A Delsarte–Yudin test of the stabilizer states of 2 qubits as a ground state of exp(−4r²) on ℂP³

N = 60 pure states of a system with 4 levels act as classical particles. Unit vectors x and y have the distance r = √(1 − |⟨x,y⟩|²). The energy E sums exp(−4r²) over all 1770 pairs, and E₀ is its minimum. The candidate is all stabilizer states of 2 systems with 2 levels each.

Bounds are rounded outwards (lower ones down, upper ones up). Unlike other decimals, differences from a bound (also as percentages) use its printed value, and shares of the slack are rounded so that they add up.

A Lagrangian subspace of GF(2)⁴ meets 1, 6, 8 such subspaces in codimension k = 0, 1, 2. Each carries a basis, of which 2^k states have the squared overlap 2^(−k) with a given state, and the rest none.

With t = |⟨x,y⟩|², a pair has f(t) = exp(4t − 4). The zonal polynomials of ℂP³ are P₁ = (4t − 1)/3, P₂ = (15t² − 10t + 1)/6, P₃ = (56t³ − 63t² + 18t − 1)/10, P₄ = (210t⁴ − 336t³ + 168t² − 28t + 1)/15, … Decimals are calculated from unrounded values, and then rounded.
t | partners n | f | P₁ | P₂ | P₃ | P₄
0 | 15 | 0.0183156 | −1/3 | 1/6 | −1/10 | 1/15
1/4 | 32 | 0.0497871 | 0 | −3/32 | 7/160 | 3/640
1/2 | 12 | 0.135335 | 1/3 | −1/24 | −3/40 | 1/120
So E/N = ½ Σ n f = 1.74597. The candidate's structure factors S_k = 1 + Σ n P_k are S₁ = 0, S₂ = 0, S₃ = 0, S₄ = 9/4, so it's a 3-design. Any configuration's S_k are sums of squares, and for h = Σ c_k P_k,
2E/N = 60c₀ − h(1) + Σ n (f − h) + Σ_(k≥1) c_k S_k.
A bound needs h ≤ f and c₁, c₂, … ≥ 0.

Interpolating f at its own 0, 1/4, 1/4, 1/2, 1/2 gives Newton coefficients 0.0183156, 0.125886, 0.29305, 0.558256, 0.678806, and h = 0.0708629 + 0.269461 P₁ + 0.307695 P₂ + 0.172418 P₃ + 0.0484861 P₄. It proves E₀/N ≥ 1.6914, and misses the candidate by (c₄S₄)/2 ≈ 0.055.

In an ideal 3-design, the 59 partners would have Σt = 14, Σt² = 5, Σt³ = 2. Gauss quadrature puts them at the roots of 33t² − 16t + 1, that is at 0.0737, 0.4111, with weights 30.4, 28.6. Let h touch f nearby. The divided differences of f at 1/10, 1/10, 2/5, 2/5 are
order 0: 0.0273237, 0.0273237, 0.090718, 0.090718
order 1: 0.109295, 0.211314, 0.362872
order 2: 0.340064, 0.505192
order 3: 0.550428
Newton's products expand as
t − 1/10 = 3/20 + (3/4) P₁
(t − 1/10)² = 3/50 + (7/20) P₁ + (2/5) P₂
(t − 1/10)²(t − 2/5) = 17/2000 + (249/2800) P₁ + (21/100) P₂ + (5/28) P₃
So h = 0.0688004 + 0.249942 P₁ + 0.251615 P₂ + 0.0982907 P₃. The slack f − h = (t − 1/10)²(t − 2/5)² f⁽⁴⁾(ξ)/24 is nonnegative, like every derivative of f. Hence E₀/N ≥ (60c₀ − h(1))/2 ≈ (60 × 0.0688004 − 0.66865)/2, and
1.7296 ≤ E₀/N ≤ 1.7460.

These bounds differ by 0.0164, which is 4.5% of the 0.361 saved over random positions. Of the slack, 33.3% comes from t = 0, 27.0% from t = 1/4 and 39.7% from t = 1/2. The candidate is not a ground state: numerical descent reaches a verified E/N ≤ 1.7351, which is below the candidate's E/N by 0.0109, or 66% of the gap. So 1.7296 ≤ E₀/N ≤ 1.7351.

Lower degrees give 1.39 (degree 1, contacts at 0.237) and 1.679 (degree 2, contacts at 0, 0.357).